Barta's bound for the XXZ model on a polyhedron of 16 triangles and 4 quadrilaterals

For 14 spins 1/2, H = Σ (−SᵢˣSⱼˣ − SᵢʸSⱼʸ + SᵢᶻSⱼᶻ) over 32 bonds: the path 1–2–…–14, 1–3, 1–8, 1–9, 2–4, 2–5, 2–10, 3–6, 3–7, 4–6, 5–10, 5–12, 6–12, 7–13, 8–13, 8–14, 9–11, 9–14, 11–13, 11–14. Bound the lowest energy E with total Sᶻ = 0, and the step from E to the lowest energy with Sᶻ = 1.

Bounds are rounded outwards (lower ones down, upper ones up) unless marked “about”. Errors and the step's range come from the printed bounds.

Every exchange element is −1/2, though the graph has odd loops, so E ≥ min Hψ/ψ for any ψ > 0 on the 3432 configurations with 7 spins down. If a counts antiparallel bonds, ψ = 1 has Hψ/ψ = 8 − a. As a is at most 23 and averages 32×2×7×7/(14×13) = 224/13, −15 ≤ E ≤ −9.230.

Take ψ = tᵃ with t = 1.2. Exchanging an antiparallel bond's spins adds −½t^(the change in a) to the diagonal energy. The worst configuration at each a:
a | configurations | down spins of the worst | Hψ/ψ
23 | 16 | {2,3,5,6,8,9,11} | −3.5 − ½(2 + 5t⁻¹ + 14t⁻³ + 2t⁻⁵) ≥ −11.037
22 | 48 | {2,4,7,8,9,11,12} | −3 − ½(14t⁻¹ + 4t⁻² + 4t⁻³) ≥ −11.380
21 | 160 | {2,4,5,7,8,9,11} | −2.5 − ½(3t + 3 + 9t⁻¹ + t⁻² + 4t⁻³ + t⁻⁵) ≥ −11.256
20 | 440 | {1,4,7,8,9,10,12} | −2 − ½(2t³ + 2t² + 2t + 6t⁻¹ + 8t⁻³) ≥ −11.183
19 | 512 | {4…9,11} | −1.5 − ½(t³ + 2t² + 6t + 1 + 5t⁻¹ + t⁻² + 3t⁻³) ≥ −11.203
18 | 416 | {4,6…11} | −1 − ½(2t³ + 8t + 4 + 4t⁻¹) ≥ −11.195
17 | 592 | {2,5…10} | −0.5 − ½(t⁵ + 2t³ + 2t² + 5t + 2 + 5t⁻¹) ≥ −10.996
16 | 508 | {1,5…10} | −½(2t⁴ + 4t³ + 8t + 2) ≥ −11.330
15 | 272 | {1,3,5…9} | 0.5 − ½(t⁵ + 2t⁴ + 3t³ + t² + 4t + 2t⁻¹ + t⁻² + t⁻³) ≥ −10.000
14 | 216 | {1,2,5,7,8,9,10} | 1 − ½(t⁵ + 2t⁴ + 5t³ + 2t² + 3t + t⁻¹) ≥ −10.295
13 | 112 | {1,2,3,6,7,8,9} | 1.5 − ½(t⁵ + 2t⁴ + 3t³ + 2t² + 3t + 2t⁻¹) ≥ −8.484
12 | 88 | {1,3,4,6,7,8,9} | 2 − ½(2t⁵ + 4t⁴ + 4t³ + 2t) ≥ −9.292
11 | 32 | {1…6,8} | 2.5 − ½(2t⁵ + 4t³ + t² + 2t + 1 + t⁻³) ≥ −6.154
10 | 8 | {1,2,3,4,6,7,8} | 3 − ½(4t⁵ + 2t³ + 4t²) ≥ −6.585
8 | 12 | {2…7,10} | 4 − ½(8t⁵) ≥ −5.954
So E ≥ −11.380. Raising t worsens the row a = 16, and lowering it a = 22. Numerically, those values of a hold 4.7% and 8.6% of the true state's weight.

For comparison, H is half the sum of the stars of 4 and 5 bonds around every site, with the minima −(4 + 2)/4 and −(5 + 2)/4, so E ≥ ½(−6×1.5 − 8×1.75) = −11.5.

The eigenvector certifies −10.55562 ≤ E ≤ −10.55561. Barta's and Rayleigh's bounds, each optimized, with parameters counted after symmetry and errors relative to that upper end:
  tᵃ (1 parameter): −11.363 (7.6%) and −10.491 (0.61%)
  a factor per bond (3 parameters): −11.258 (6.7%) and −10.496 (0.56%)
  + pairs at distance 2 (9 parameters): −10.902 (3.3%) and −10.5479 (0.073%)
  + all pairs (10 parameters): −10.867 (2.9%) and −10.5486 (0.066%)
Rayleigh's best t is about 1.268, and at its unrounded value Barta's bound is about −12.7.

With 6 spins down, such functions give [−10.503, −10.1618]. So by them alone the step lies between −10.503 + 10.5486 = 0.0456 and −10.1618 + 10.867 = 0.7052. That sector's eigenvector certifies [−10.16772, −10.16771], and the two eigenvectors narrow the difference to [0.38789, 0.38791].